Weighted clusters for the spin-1/2 ring-exchange model on a bond-depleted checkerboard lattice, J = (0.5, 1, 1), K = 0.3

Spins 1/2 sit on an infinite checkerboard lattice with 1/3 of its bonds removed. Its 2D cell has four sites (A, B1, B2, C), and B1(1,0) is B1 shifted by (1,0) cells. Each cell's eight bonds form three symmetry classes:
class 1, J₁ = 0.5: A–B1, A–B1(1,0), A–B2, A–B2(1,0) (making one-dimensional strands)
class 2, J₂ = 1: A–C, A–C(0,1) (making chains)
class 3, J₃ = 1: B1–B1(1,0), B2–B2(1,0) (making chains)
H = Σ J Sᵢ·Sⱼ + K Σ R counts each bond once, with K = 0.3 and ħ = 1. Each cell has a term R on the ring A–B1(1,0)–A(1,0)–B2(1,0). It is the cyclic permutation of the four spins plus its inverse. Bound the ground-state energy per site, e.

Bounds are rounded outwards (lower ones down, upper ones up). Gaps and percentages come from the printed numbers.

Let c₁, c₂, c₃ be the means of ⟨S·S⟩ over each class and r that of ⟨R⟩ over the rings. Then e = 0.5 c₁ + 0.5 c₂ + 0.5 c₃ + 0.075 r. One bond has S·S = −3/4, 1/4 at total spin 0, 1, with levels −0.375, 0.125 in class 1; −0.75, 0.25 in classes 2 and 3. R lies between −2 and 2. Term by term, e ≥ −0.375 − 0.75 − (1/4) × 0.6 = −1.2750.

Any state bounds e from above. These repeat a unit along the given cell vectors, perhaps with commuting or disjoint gates on top, so that interval arithmetic can evaluate them on the infinite lattice.
optimized unit | repeated by | e ≤
24 unentangled spins | (3,1) (3,−1) | −0.2882
one 16-site cluster | (4,0) (0,1) | −0.4122
one 16-site cluster joined by four 4-site gates | (4,0) (0,1) | −0.4498

For Anderson's cluster bound, spread one cell's total couplings, 2 for c₁, 2 for c₂, 2 for c₃ and 0.3 for r, over the matching terms in a cluster, to make an operator W. Averaged over its symmetry copies, ⟨W⟩ = 4e in the ground state, so e ≥ λ/4 for its lowest eigenvalue λ. The weights can be tuned, and other terms added with weights that cancel over equivalent places, since neither changes that average. These are five of 37 clusters tried with tuned weights, each the best trade-off of bound and simplicity in its size range, except IV, picked as a weaker contrast:
I, a class-1 bond with six of its seven neighbours: A, B1, B1(1,0), A(−1,0), B2, B1(−1,0), C(0,1), C
II, a class-1 bond with its seven neighbours and one further site: A, B1, B1(1,0), A(−1,0), B2, B2(1,0), B1(−1,0), C(0,1), C, B2(−1,0)
III, A with its six neighbours and six further sites: A, C, C(0,1), B1, B2, B1(1,0), B2(1,0), A(1,0), A(−1,0), B1(−1,0), B2(−1,0), B1(2,0), B2(2,0)
IV, B1 with its four neighbours and eight further sites: B1, A, A(−1,0), B1(1,0), B1(−1,0), B2(1,0), B2(−1,0), A(1,0), A(−2,0), C(0,1), C(−1,1), B1(2,0), B1(−2,0)
V, A with its six neighbours and eight further sites: A, C, C(0,1), B1, B2, B1(1,0), B2(1,0), A(1,0), A(−1,0), B1(−1,0), B2(−1,0), B1(2,0), B2(2,0), A(2,0), A(−2,0)

The table has certified lower bounds on e, with the number of free weights in brackets. The gap is from a row's best bound to the best trial state's energy, relative to 0.4686, that state's depth below the infinite-temperature energy 0.01875.
cluster | sites | bonds by class | equal weights | tuned weights | added pair terms | added four-site terms | gap | seconds
I | 8 | 6+2+2 | −0.6413 | −0.5529 (7) | −0.5506 (14) | −0.5445 (62) | 20% | 0.2
II | 10 | 8+2+4 | −0.5537 | −0.5413 (4) | −0.5368 (10) | −0.5308 (82) | 17% | 1
III | 13 | 12+2+6 | −0.5458 | −0.5236 (3) | −0.5232 (6) | not run | 16% | 0.6
IV | 13 | 12+2+4 | −0.7381 | −0.6359 (6) | −0.6293 (18) | not run | 38% | 2
V | 15 | 16+2+6 | −0.5984 | −0.5233 (5) | −0.5203 (12) | not run | 15% | 10
On V, tuned weights close 51% of the gap from −0.5984 and added pair terms 2.0%. The 10 sites of II beat the 13 of IV by 0.0985.

Number the sites of III from 1 to 13. Each row's terms share its weight evenly.
for | terms | equal weight | mean in a ground state of that W | tuned weight
c₁ | 1–4, 1–5, 1–6, 1–7 | 2/3 | −0.028 | 1.57
c₁ | 4–9, 5–9, 6–8, 7–8 | 2/3 | −0.294 | 0.18
c₁ | 8–12, 8–13, 9–10, 9–11 | 2/3 | 0.177 | 0.25
c₂ | 1–2, 1–3 | 2 | −0.481 | 2
c₃ | 4–6, 5–7 | 2/3 | −0.224 | 1.04
c₃ | 4–10, 5–11, 6–12, 7–13 | 4/3 | −0.577 | 0.96
r | 1–6–8–7, 9–4–1–5 | 0.3 | −0.686 | 0.3
Equal weights let c₁ be −0.294 on 4–9 but 0.177 on the equivalent 8–12. Tuning gives these two terms the weights 0.045 and 0.063, and both means become −0.058 in a mixture of the tuned W's lowest states. For total Sᶻ = 1/2, 3/2, 5/2, 7/2, 9/2, W's lowest levels are −2.0943, −2.0943, −1.9798, −1.8400, −1.3674, and no other sector goes below the least of them. With these rounded weights, interval Cholesky factorization proves W ≥ −2.0944, so e ≥ −0.5236.

That optimum still tells apart operators that the lattice makes equivalent. Added terms equalize the set below, the best of up to four tried, using one of the three further free weights.
added terms | mean beforehand | weight
S·S on 1–10, 1–11, 1–12, 1–13 | 0.056 | 0.138
S·S on 4–8, 5–8, 6–9, 7–9 | 0.038 | −0.138
The seven earlier weights are now 1.518, 0.178, 0.304, 2, 1.023, 0.977, 0.3. With this rounding, W ≥ −2.0931, so e ≥ −0.5233, a gain of 0.0003. The table's −0.5232 comes from a separate certificate, with all six free weights tuned to seven decimals.

The best lower bound is the table's entry for V with added pair terms, whose certificate isn't printed. So −0.5203 ≤ e ≤ −0.4498, which is 0.1616 to 0.2321 below the unentangled state's −0.2882. Diagonalizing 16 sites with periods (2,1) (2,−1) gives an uncertified −0.5088.
uncertified mean | optimum of cluster V | best trial state | difference × coefficient in e
c₁ | −0.0602 | −0.0415 | 0.0094
c₂ | −0.4655 | −0.3939 | 0.0358
c₃ | −0.4434 | −0.3964 | 0.0235
r | −0.4763 | −0.4528 | 0.0018
The last column adds up to 0.0705, which is cluster V's gap.

Retuning cluster III, without added terms, at other values of K gives these bounds, beside its uncertified means:
K | e ≥ | c₁ | c₂ | c₃ | r
−0.3 | −0.5478 | −0.02 | −0.48 | −0.48 | 0.77
−0.1 | −0.5164 | −0.02 | −0.50 | −0.49 | 0.46
0.1 | −0.5072 | −0.04 | −0.49 | −0.48 | −0.03
0.5 | −0.5586 | −0.08 | −0.43 | −0.40 | −0.83
0.7 | −0.6049 | −0.10 | −0.39 | −0.37 | −1.01
1.1 | −0.7172 | −0.13 | −0.33 | −0.31 | −1.21
Used as a trial state at another K, the original ground state has energy e + (0.25 r)(K − 0.3), which can't be below that row's bound. Since e ≤ −0.4498, K = 1.1 gives r ≥ (−0.7172 + 0.4498)/0.2 ≥ −1.337 and K = −0.3 gives r ≤ (−0.5478 + 0.4498)/(−0.15) ≤ 0.654.